Ising model on the triangular lattice, with J₁, J₂, J₃, J₄, J₆ and J₇

The infinite triangular lattice consists of the integer points (x, y), with metric R² = x² + xy + y². Each site has a spin σ = ±1, and H = Σ J σᵢσⱼ, counting each pair once, with couplings labelled by symmetry class.

class | R² | example | pairs per site
1 | 1 | (0,0) to (1,0) | 3
2 | 3 | (0,0) to (1,1) | 3
3 | 4 | (0,0) to (2,0) | 3
4 | 7 | (0,0) to (2,1) | 6
6 | 12 | (0,0) to (2,2) | 3
7 | 13 | (0,0) to (3,1) | 6

Bound the ground-state energy per site, E₀, for (J₁, J₂, J₃, J₄, J₆, J₇) = (−5, −2, −4, 1, 2, 4), (−12, −8, 1, 2, −2, 5), (3, 1, 1, 1, −1, 1) and (−3, −1, 1, 1, −1, 1).

With spatial averages C = ⟨σᵢσⱼ⟩, the energy per site is E = 3J₁C₁ + 3J₂C₂ + 3J₃C₃ + 6J₄C₄ + 3J₆C₆ + 6J₇C₇. An inequality that holds in every state of a small cluster can be averaged over all the cluster's symmetry images. That makes it a linear constraint on these moments in any configuration, periodic or not. Below, a, b, c, … are the values on a cluster's sites, in order, and brackets give the classes of their pairs. Each step adds a constraint that the last optimum violates, and minimizes E again. The steps were picked from a wider search, with the final certificate known.

For (−5, −2, −4, 1, 2, 4), E = −15C₁ − 6C₂ − 12C₃ + 6C₄ + 6C₆ + 24C₇. Term by term, E ≥ −69 at the moments (C₁, C₂, C₃, C₄, C₆, C₇) = (1, 1, 1, −1, −1, −1).
On the equilateral triangle a (1,−3), b (−3,0), c (0,1) [all pairs in class 7], ⟨(a+b+c)²⟩ = 3 + 6C₇ ≥ 1, as the sum is odd, so L₁ = 1 + 3C₇ ≥ 0. It was −2 at the last optimum; now linear programming gives E ≥ −53 at (1, 1, 1, −1, −1, −1/3).
On the triangle a (0,0), b (1,0), c (2,1) [ab in class 1; bc in 2; ac in 4], (a−b+c)² ≥ 1 gives L₂ = 1 − C₁ − C₂ + C₄ ≥ 0. It was −2; now E ≥ −41 at (1, 1, 1, 1, −1, −1/3).
On (0,0), (1,0), (2,2) [ab in 1; bc in 4; ac in 6], (a−b+c)² ≥ 1 gives L₃ = 1 − C₁ − C₄ + C₆ ≥ 0. It was −2, but (1, −1, 1, −1, −1, −1/3) still reaches −41.
On (0,0), (0,1), (2,1) [ab in 1; bc in 3; ac in 4], (a−b+c)² ≥ 1 gives L₄ = 1 − C₁ − C₃ + C₄ ≥ 0. It was −2; now E ≥ −32 at (0, 1, 1, 0, −1, −1/3).
On (−2,0), (0,0), (1,1) [bc in 2; ab in 3; ac in 7], (a−b+c)² ≥ 1 gives L₅ = 1 − C₂ − C₃ + C₇ ≥ 0. It was −4/3; now E ≥ −27 at (1/3, 1/3, 1/3, −1/3, −1, −1/3).
On (0,0), (1,1), (2,2) [ab, bc in 2; ac in 6], (a−b+c)² ≥ 1 gives L₆ = 1 − 2C₂ + C₆ ≥ 0. It was −2/3; now E ≥ −26 at (2/3, 1/3, 1/3, 0, −1/3, −1/3).
The certificate is E + 26 = (29/4)L₁ + (3/4)L₂ + (9/2)L₃ + (39/4)L₄ + (9/4)L₅ + (3/2)L₆, in which no term is negative. From above, a search of periodic cells suggests σ = −1 only where y ≡ 0, 1, 2, 3 mod 8 (8-site cell). Per cell 4 of 24, 8 of 24, 8 of 24, 24 of 48, 16 of 24 and 32 of 48 pairs are antiparallel, which matches the optimum, so E₀ = −26.
Relative to the ordering energy (a uniformly random configuration’s energy minus this one’s), 26, the gap went 165%, 104%, 58%, 58%, 23%, 3.8%, 0, and dropping one constraint reopens it to 56% (L₁), 1.3% (L₂), 27% (L₃), 58% (L₄), 12% (L₅) or 3.8% (L₆). For general couplings the multipliers are (J₁ + 2J₂ + 2J₃ + 6J₄ + 4J₆ + 8J₇)/4 on L₁, (6J₃ − 9J₁ − 6J₂ − 6J₄ − 12J₆)/4 on L₂, (−3J₁ − 6J₄)/2 on L₃, (3J₁ + 6J₂ − 6J₃ + 18J₄ + 12J₆)/4 on L₄, (−3J₁ − 6J₂ − 6J₃ − 18J₄ − 12J₆)/4 on L₅ and (3J₁ + 6J₄ + 6J₆)/2 on L₆. Varying J₂ alone, the proof holds for −17/2 ≤ J₂ ≤ −3/2.

For (−12, −8, 1, 2, −2, 5), E = −36C₁ − 24C₂ + 3C₃ + 12C₄ − 6C₆ + 30C₇. With L₁ to L₆, E ≥ −67 at (1, 1, −1, 1, 1, −1/3).
On (4,0), (0,1), (0,2) [bc in 1; ac in 6; ab in 7], (a+b−c)² ≥ 1 gives L₇ = 1 − C₁ − C₆ + C₇ ≥ 0. It was −4/3; now E ≥ −239/5 at (11/15, 7/15, −1, 1/5, −1/15, −1/3).
On (0,0), (1,0), (2,0) [ab, bc in 1; ac in 3], (a−b+c)² ≥ 1 gives L₈ = 1 − 2C₁ + C₃ ≥ 0. It was −22/15; now E ≥ −127/3 at (5/9, 5/9, 1/9, 1/9, 1/9, −1/3).
On a (0,0), b (1,0), c (3,1), d (2,2), e (−1,4) [ab, cd in 1; bc, bd, de in 4; ad, be in 6; ac, ae, ce in 7], ⟨(a−b+c−d+e)²⟩ = 5 − 4C₁ − 2C₄ − 4C₆ + 6C₇ ≥ 1, so L₉ = 2 − 2C₁ − C₄ − 2C₆ + 3C₇ ≥ 0. It was −4/9; now E ≥ −283/7 at (13/21, 3/7, 5/21, 1/21, −1/7, −1/3).
The certificate is E + 283/7 = (34/7)L₁ + (114/7)L₂ + (18/7)L₅ + (18/7)L₆ + (39/7)L₈ + (30/7)L₉. Take σ = −1 only where x − y ≡ 0, 1, 2, 3, 4, 5, 6 mod 14 (14-site cell). Per cell 8 of 42, 12 of 42, 16 of 42, 40 of 84, 24 of 42 and 56 of 84 pairs are antiparallel, which matches the optimum, so E₀ = −283/7.
Relative to the ordering energy, 283/7, the gap went 66%, 18%, 4.7%, 0, and dropping one constraint reopens it to 24% (L₁), 31% (L₂), 0.65% (L₅), 6.4% (L₆), 11% (L₈) or 4.7% (L₉). The simpler choice of σ = −1 only where y ≡ 0, 1, 2, 3 mod 8 (8-site cell) has moments (2/3, 1/3, 1/3, 0, −1/3, −1/3), so the certificate's nonzero term is L₉ = 1/3, and it lies (30/7)·(1/3) = 10/7 above the lower bound.

For (3, 1, 1, 1, −1, 1), E = 9C₁ + 3C₂ + 3C₃ + 6C₄ − 3C₆ + 6C₇. With L₁ to L₉, E ≥ −26 at (−1, −1, −1, −1, 1, −1/3).
On (0,0), (1,0), (0,1) [all pairs in class 1], (a+b+c)² ≥ 1 gives L₁₀ = 1 + 3C₁ ≥ 0. It was −2; now E ≥ −20 at (−1/3, −1, −1, −1, 1, −1/3).
On (3,0), (0,1), (1,3) [all pairs in class 4], (a+b+c)² ≥ 1 gives L₁₁ = 1 + 3C₄ ≥ 0. It was −2; now E ≥ −16 at (−1/3, −1, −1, −1/3, 1, −1/3).
On (0,0), (2,0), (0,2) [all pairs in class 3], (a+b+c)² ≥ 1 gives L₁₂ = 1 + 3C₃ ≥ 0. It was −2; now E ≥ −14 at (−1/3, −1, −1/3, −1/3, 1, −1/3).
On (2,0), (0,1), (1,2) [all pairs in class 2], (a+b+c)² ≥ 1 gives L₁₃ = 1 + 3C₂ ≥ 0. It was −2; now E ≥ −12 at (−1/3, −1/3, −1/3, −1/3, 1, −1/3).
On a (0,0), b (1,0), c (2,0), d (0,1), e (1,1) [ab, ad, bc, bd, be, ce, de in 1; ae, cd in 2; ac in 3], ⟨(a+b+c+d+e)²⟩ = 5 + 14C₁ + 4C₂ + 2C₃ ≥ 1, so L₁₄ = 2 + 7C₁ + 2C₂ + C₃ ≥ 0. It was −4/3; now E ≥ −10 at (−1/3, 1/3, −1/3, −1/3, 1, −1/3).
On a (0,−1), b (−1,0), c (0,0), d (1,0), e (0,1), f (1,1), g (−2,2) [ab, ac, bc, cd, ce, de, df, ef in 1; ad, be, bg, cf, eg in 2; ae, bd, cg in 3; af, ag, bf, dg, fg in 4], ⟨(a+b+c+d+e+f+g)²⟩ = 7 + 16C₁ + 10C₂ + 6C₃ + 10C₄ ≥ 1, so L₁₅ = 3 + 8C₁ + 5C₂ + 3C₃ + 5C₄ ≥ 0. It was −2/3; now E ≥ −48/5 at (−1/3, 7/15, −1/3, −1/3, 1, −1/3).
On a (2,−1), b (0,0), c (1,0), d (2,0), e (−1,1), f (0,1), g (1,1), k (0,2), l (1,2) [ac, ad, bc, be, bf, cd, cf, cg, dg, ef, fg, fk, gk, gl, kl in 1; ab, ag, bg, ce, ck, df, dl, ek, fl in 2; af, bd, bk, cl, dk, eg in 3; ae, ak, al, bl, de, el in 4], ⟨(a+b+c+d+e+f+g+k+l)²⟩ = 9 + 30C₁ + 18C₂ + 12C₃ + 12C₄ ≥ 1, so L₁₆ = 4 + 15C₁ + 9C₂ + 6C₃ + 6C₄ ≥ 0. It was −4/5; now E ≥ −28/3 at (−1/3, 5/9, −1/3, −1/3, 1, −1/3).
The certificate is E + 28/3 = 2L₁ + (4/3)L₁₀ + (4/3)L₁₁ + (1/3)L₁₂ + (1/3)L₁₆ + 3(1 − C₆). Take σ = −1 only where x − y ≡ 0, 1, 3 mod 6 (6-site cell). Per cell 12 of 18, 4 of 18, 12 of 18, 24 of 36, 0 of 18 and 24 of 36 pairs are antiparallel, which matches the optimum, so E₀ = −28/3.
Relative to the ordering energy, 28/3, the gap went 179%, 114%, 71%, 50%, 29%, 7.1%, 2.9%, 0, and dropping one constraint reopens it to 7.1% (L₁), 5.2% (L₁₀), 11% (L₁₁), 7.1% (L₁₂) or 2.9% (L₁₆). As C₂ = 5/9 − (5/9)L₁₀ − (2/9)L₁₁ − (2/9)L₁₂ + (1/9)L₁₆, any configuration within ε of E₀ has 5/9 − (2/3)ε ≤ C₂ ≤ 5/9 + (1/3)ε.

For (−3, −1, 1, 1, −1, 1), E = −9C₁ − 3C₂ + 3C₃ + 6C₄ − 3C₆ + 6C₇. With L₁ to L₁₆, E ≥ −10 at (1/3, 1/3, −1/3, −1/3, 1/3, −1/3).
On a (0,0), b (1,0), c (2,0), d (0,1), e (0,2) [ab, ad, bc, bd, de in 1; be, cd in 2; ac, ae, ce in 3], ⟨(a−b+c−d+e)²⟩ = 5 − 6C₁ − 4C₂ + 6C₃ ≥ 1, so L₁₇ = 2 − 3C₁ − 2C₂ + 3C₃ ≥ 0. It was −2/3; now E ≥ −48/5 at (7/15, 1/5, −1/15, −1/3, 1/5, −1/3).
On a (0,−2), b (2,−2), c (−1,−1), d (−2,0), e (2,0), f (1,1), g (−2,2), k (0,2), add these lines, whose means follow the arrows:
  −3(ac + cd + ef + fk) → −12C₁
  2(ad + ek) → 4C₃
  2(bc + bf + cg + fg) → 8C₄
  −2(ae + dk) − 4cf → −8C₆
  3(af + ce + ck + df) → 12C₇
  4bg − 2(ak + de) → 0, in a further class 8, with R² = 16
Over 2⁸ states the least sum is −12, so L₁₈ = 3 − 3C₁ + C₃ + 2C₄ − 2C₆ + 3C₇ ≥ 0. It was −8/15; now E ≥ −44/5 at (7/15, 1/5, −1/15, −1/3, −1/15, −1/3).
The certificate is E + 44/5 = (1/2)L₁ + (12/5)L₂ + (3/5)L₈ + (1/5)L₁₁ + (3/10)L₁₇ + (3/2)L₁₈. Take σ = −1 only where x − y ≡ 0, 1, 2, 3, 4 mod 10 (10-site cell). Per cell 8 of 30, 12 of 30, 16 of 30, 40 of 60, 16 of 30 and 40 of 60 pairs are antiparallel, which matches the optimum, so E₀ = −44/5.
Relative to the ordering energy, 44/5, the gap went 14%, 9.1%, 0, and dropping one constraint reopens it to 6.1% (L₁), 8.0% (L₂), 2.3% (L₈), 2.3% (L₁₁), 2.3% (L₁₇) or 9.1% (L₁₈). For general couplings the multipliers are (3J₆ + 4J₇)/2 on L₁, (3J₆ − 6J₁ − 9J₂ − 12J₃)/5 on L₂, (9J₂ + 12J₆ − 9J₁ − 3J₃)/5 on L₈, (2J₁ + 3J₂ + 4J₃ + 10J₄ + 4J₆)/5 on L₁₁, (6J₁ − 6J₂ + 12J₃ − 3J₆)/10 on L₁₇ and −3J₆/2 on L₁₈. Varying J₄ alone, the proof holds for J₄ ≥ 9/10.

The searches whose results were kept took 0.2 s, with candidate clusters and inequalities already listed.